Frustrated O(4) quantum rotors on the kagome lattice

Each site of the infinite kagome lattice (corner-sharing triangles) has a unit vector n with 4 components, whose squared angular momentum L² has levels l(l + 2). A site has 4 neighbours.
H = ½ Σ L_i² + 8 Σ_⟨ij⟩ n_i·n_j.
Bound the ground-state energy per site, e.

Bounds are rounded outwards (lower ones down, upper ones up). Gaps come from the printed bounds.

Write the coupling as −16n·γn, where the matrix γ has −1/4 on bonds. Since (Σ n)² ≥ 0 on each triangle, −1 ≤ γ ≤ 1/2, and dropping L² gives e ≥ −8. Next give each bond the share |γ_ij| of its ends' kinetic energy. Its ground state is rotation invariant, and there it is |γ_ij| times the pendulum L² − 32 cos θ, with cos θ = −n_i·n_j, which is tridiagonal on the zonal harmonics C_l, since cos θ C_l = ((l + 2)C_(l+1) + l C_(l−1))/(2l + 2). Its off-diagonal entries are negative, so putting any positive numbers in place of the C_l bounds it by the least ratio of a row's value to its C_l. Successive ratios C_l/C_(l−1) = 0.667, 0.514, 0.401, 0.318, 0.26, 0.269, 1, 1, … give at least −21.35. The shares add up to ½ per site, so e ≥ −10.675.

Completing a square gives L_i² ≥ div F_i − F_i² for any tangent field F_i. For a matrix B = b(γ), let F_i be the part of (Bn)_i tangent to the sphere, and s = n_i·(Bn)_i. Then L_i² ≥ 3(B_ii − s) + s² − (Bn)_i², and s² − 3s ≥ −9/4. What is left of H is a quadratic form in unit vectors, which its extreme eigenvalue bounds, so
e ≥ (3/2) tr b − 9/8 − ½ max(b² + 32γ),
with the trace taken per site and the maximum over −1 ≤ γ ≤ 1/2. Closed walks give tr γ² = 4/4² = 1/4, tr γ³ = −4/4³ = −1/16, tr γ⁴ = 28/4⁴, tr γ⁵ = −60/4⁵ and tr γ⁶ = 264/4⁶, while tr γ = 0.
b = 3.05 − 3.96γ has tr b = 3.05 and b² + 32γ = 9.3025 + 7.844γ + 15.6816γ² ≤ 17.145, so e ≥ −5.123.
b = 3.8 − 4.87γ − 2.06γ² has tr b = 3.285 and b² + 32γ = 14.44 − 5.012γ + 8.0609γ² + 20.0644γ³ + 4.2436γ⁴ ≤ 16.723, so e ≥ −4.559.
b = 4.01 − 4.48γ − 3.13γ² − 1.61γ³ has tr b ≈ 3.32813 and b² + 32γ = 16.0801 − 3.9296γ − 5.0322γ² + 15.1326γ³ + 24.2225γ⁴ + 10.0786γ⁵ + 2.5921γ⁶ ≤ 16.619, so e ≥ −4.443.
The spherical model's b = √(16.456 − 32γ) has tr b ≥ 3.3496 by Gauss quadrature, so e ≥ −4.329.

From above, independent rotors with |ψ|² = exp(κ cos θ), about axes that sum to zero on each triangle, have ⟨cos θ⟩ = m(κ) = I₂(κ)/I₁(κ) and energy (3/8)κm − 8m². At κ = 6.8, m = 0.7890 and e ≤ −2.968. Let |ψ|² be the distribution of the directions of Gaussian vectors, each component with covariance R = (16 + 0.76 − 32γ)^(−1/2). Their correlation ρ ≤ −0.32817 across bonds gives ⟨n_i·n_j⟩ = (9π/32)ρ ₂F₁(½, ½; 3; ρ²) ≤ −0.29264. The kinetic energy is ⅛ of the Fisher information under rotations, which forgetting the lengths can't raise. So it is at most (3/2)(R_ii (R⁻¹)_ii − 1) ≤ 1.3380, and e ≤ 1.3380 − 16 × 0.29264 ≤ −3.344.

The table collects the lower bounds, by the degree of b. Gaps to −3.344 are relative to the best trial state's |e|, 3.344.
method | e ≥ | gap | seconds
single bonds | −10.675 | 219% | –
degree 1 | −5.123 | 53% | 0.006
degree 2 | −4.559 | 36% | 0.009
degree 3 | −4.443 | 33% | 0.01
degree 5 | −4.353 | 30% | 0.03
degree 8 | −4.334 | 30% | 0.1
square root | −4.329 | 29% | 0.1
So −4.329 ≤ e ≤ −3.344. Second-order perturbation theory gives −(2 × 64)/12 ≈ −10.667, below the proved floor.

With the coupling scaled, and the better lower bound's gap relative to the size of the upper bound:
factor | e ≥ (bonds) | e ≥ (square root) | e ≤ | state | gap
1/8 | −0.551 | −0.177 | −0.111 | Gaussian | 59%
1/4 | −1.669 | −0.572 | −0.385 | Gaussian | 49%
1/2 | −4.43 | −1.66 | −1.20 | Gaussian | 38%
2 | −24.20 | −10.43 | −8.47 | product | 23%
4 | −52.70 | −23.73 | −20.95 | product | 13%
16 | −233.00 | −110.50 | −104.94 | product | 5.3%